Ground-state bootstrap of four planar rotors with ferromagnetic coupling

The angles φⱼ have period 2π, and nⱼ = −i ∂/∂φⱼ has no cut-off. H = n₁² + n₂² + n₃² + n₄² + V, with
  V = −2 cos φ₁ − 2 cos φ₂ − 2 cos φ₃ − 2 cos φ₄ − 2 cos(φ₁ − φ₄) − 2 cos(φ₂ − φ₄) − 2 cos(φ₃ − φ₄).
Bound the ground energy E₀ on both sides.

Bounds, including derived ones, are rounded outwards (lower ones down, upper ones up). Gaps and growth factors come from the printed numbers.

The ground state is invariant under (φ₁, φ₂, φ₃, φ₄) → (−φ₁, −φ₂, −φ₃, −φ₄), (φ₂, φ₃) → (φ₃, φ₂) and (φ₁, φ₂) → (φ₂, φ₁). For an angle θ, write i[H, θ] = 2κm with [θ, m] = i, and V′ = i[m, V]. The stationarity of m sin tθ is the recursion 2κt⟨m cos tθ m⟩ = ⟨V′ sin tθ⟩ − ½κt³⟨cos tθ⟩. For instance, at t = 1:
  θ = φ₁: κ = 1, m = n₁, V′ = 2 sin φ₁ + 2 sin(φ₁ − φ₄)
    ⟨m cos θ m⟩ = 0.5 − 0.25⟨cos φ₁⟩ + 0.5⟨cos φ₄⟩ − 0.5⟨cos 2φ₁⟩ − 0.5⟨cos(2φ₁ − φ₄)⟩
  θ = φ₁ − φ₄: κ = 2, m = 0.5n₁ − 0.5n₄, V′ = sin φ₁ − sin φ₄ + 2 sin(φ₁ − φ₄) + sin(φ₂ − φ₄) + sin(φ₃ − φ₄)
    ⟨m cos θ m⟩ = 0.25 + 0.125⟨cos φ₁⟩ + 0.125⟨cos φ₄⟩ − 0.25⟨cos(φ₁ − φ₄)⟩ + 0.125⟨cos(φ₁ − φ₃)⟩ + 0.125⟨cos(φ₁ − φ₂)⟩ − 0.125⟨cos(2φ₁ − φ₄)⟩ − 0.125⟨cos(φ₁ − 2φ₄)⟩ − 0.25⟨cos(2φ₁ − 2φ₄)⟩ − 0.125⟨cos(φ₁ + φ₂ − 2φ₄)⟩ − 0.125⟨cos(φ₁ + φ₃ − 2φ₄)⟩
  θ = φ₄: κ = 1, m = n₄, V′ = 2 sin φ₄ − 2 sin(φ₁ − φ₄) − 2 sin(φ₂ − φ₄) − 2 sin(φ₃ − φ₄)
    ⟨m cos θ m⟩ = 0.5 + 0.5⟨cos φ₁⟩ + 0.5⟨cos φ₂⟩ + 0.5⟨cos φ₃⟩ − 0.25⟨cos φ₄⟩ − 0.5⟨cos 2φ₄⟩ − 0.5⟨cos(φ₁ − 2φ₄)⟩ − 0.5⟨cos(φ₂ − 2φ₄)⟩ − 0.5⟨cos(φ₃ − 2φ₄)⟩

For a real periodic F, H is the local energy ε = (H exp F)/exp F plus a positive form in the operators ∂ⱼ − ∂ⱼF. Take
  F = 0.9 cos φ₁ + 0.9 cos φ₂ + 0.9 cos φ₃ + 0.9 cos φ₄ + 0.3 cos(φ₁ − φ₄) + 0.3 cos(φ₂ − φ₄) + 0.3 cos(φ₃ − φ₄)
  ∂₁F = −0.9 sin φ₁ − 0.3 sin(φ₁ − φ₄)
  ∂₂F = −0.9 sin φ₂ − 0.3 sin(φ₂ − φ₄)
  ∂₃F = −0.9 sin φ₃ − 0.3 sin(φ₃ − φ₄)
  ∂₄F = −0.9 sin φ₄ + 0.3 sin(φ₁ − φ₄) + 0.3 sin(φ₂ − φ₄) + 0.3 sin(φ₃ − φ₄)
  ε = −1.89 − 1.37 cos φ₁ − 1.37 cos φ₂ − 1.37 cos φ₃ − 1.91 cos φ₄ + 0.405 cos 2φ₁ − 1.4 cos(φ₁ − φ₄) − 0.09 cos(φ₁ − φ₃) − 0.09 cos(φ₁ − φ₂) + 0.405 cos 2φ₂ − 1.4 cos(φ₂ − φ₄) − 0.09 cos(φ₂ − φ₃) + 0.405 cos 2φ₃ − 1.4 cos(φ₃ − φ₄) + 0.405 cos 2φ₄ + 0.27 cos(2φ₁ − φ₄) + 0.27 cos(φ₁ − 2φ₄) + 0.27 cos(2φ₂ − φ₄) + 0.27 cos(φ₂ − 2φ₄) + 0.27 cos(2φ₃ − φ₄) + 0.27 cos(φ₃ − 2φ₄) + 0.09 cos(2φ₁ − 2φ₄) + 0.09 cos(φ₁ + φ₂ − 2φ₄) + 0.09 cos(φ₁ + φ₃ − 2φ₄) + 0.09 cos(2φ₂ − 2φ₄) + 0.09 cos(φ₂ + φ₃ − 2φ₄) + 0.09 cos(2φ₃ − 2φ₄)
A sum of squares proves ε ≥ −8.99, so E₀ ≥ −8.99.

At level L, an operator O combines products of up to L of V's exponentials, and of up to L − 1 with one nⱼ. Every state has ⟨O†O⟩ ≥ 0, and the ground state is stationary and has ⟨O†[H, O]⟩ ≥ 0 too. The least and greatest ⟨H⟩ that they allow bound E₀, by exactly checked semidefinite duals. The gap is from the lower bound to the best trial energy, relative to the zero-point energy, E₀ − min V ≈ 5.70.

L | operators | lower, from ⟨O†O⟩ alone | lower | upper | gap | seconds
1 | 19 | −8.79 | −8.71 | none | 0.072 | 0.1
2 | 143 | −8.328 | −8.3059 | −6.84 | 0.0011 | 20

Trial states give E₀ ≤ −8.16 (a product state) and E₀ ≤ −8.2997 (all |nⱼ| ≤ 6). With constraints left out at level 2:

restriction | lower | distance from the best trial energy grows by
no exponential multiplies an nⱼ | −8.385 | ×14
only multiples of one term's angle | −8.3082 | ×1.4
no new operator uses φ₁ − φ₄, φ₂ − φ₄ or φ₃ − φ₄ | −8.311 | ×1.8

The constraints bound other means too. The last two columns are uncertified.

mean of | certified at level 2, with ⟨H⟩ ≤ the trial energy | an optimum of ⟨O†O⟩ ≥ 0 at level 1 | product state
cos(φ₁ − φ₄) | [0.7353, 0.7381] | 0.74 | 0.71
cos φ₁ | [0.8051, 0.8082] | 0.81 | 0.82
n₁² | [0.599, 0.610] | 0.49 | 0.61
n₁n₂ | [−0.0163, −0.0113] | −0.015 | 0 within 10⁻⁴

O = −sin φ₁ − sin φ₂ − sin φ₃ − sin φ₄ has zero mean, ⟨O[H, O]⟩ ≤ 2.902 and ⟨O²⟩ ≥ 1.496, so E₁ − E₀ ≤ 1.940 (diagonalization gives 1.805). Second-order perturbation theory gives −11.00, which is provably too low. The harmonic approximation min V + ½Σω, with min V ≈ −14 and ω ≈ 2, 2.83, 2.83, 4.47, gives −7.935, which is provably too high.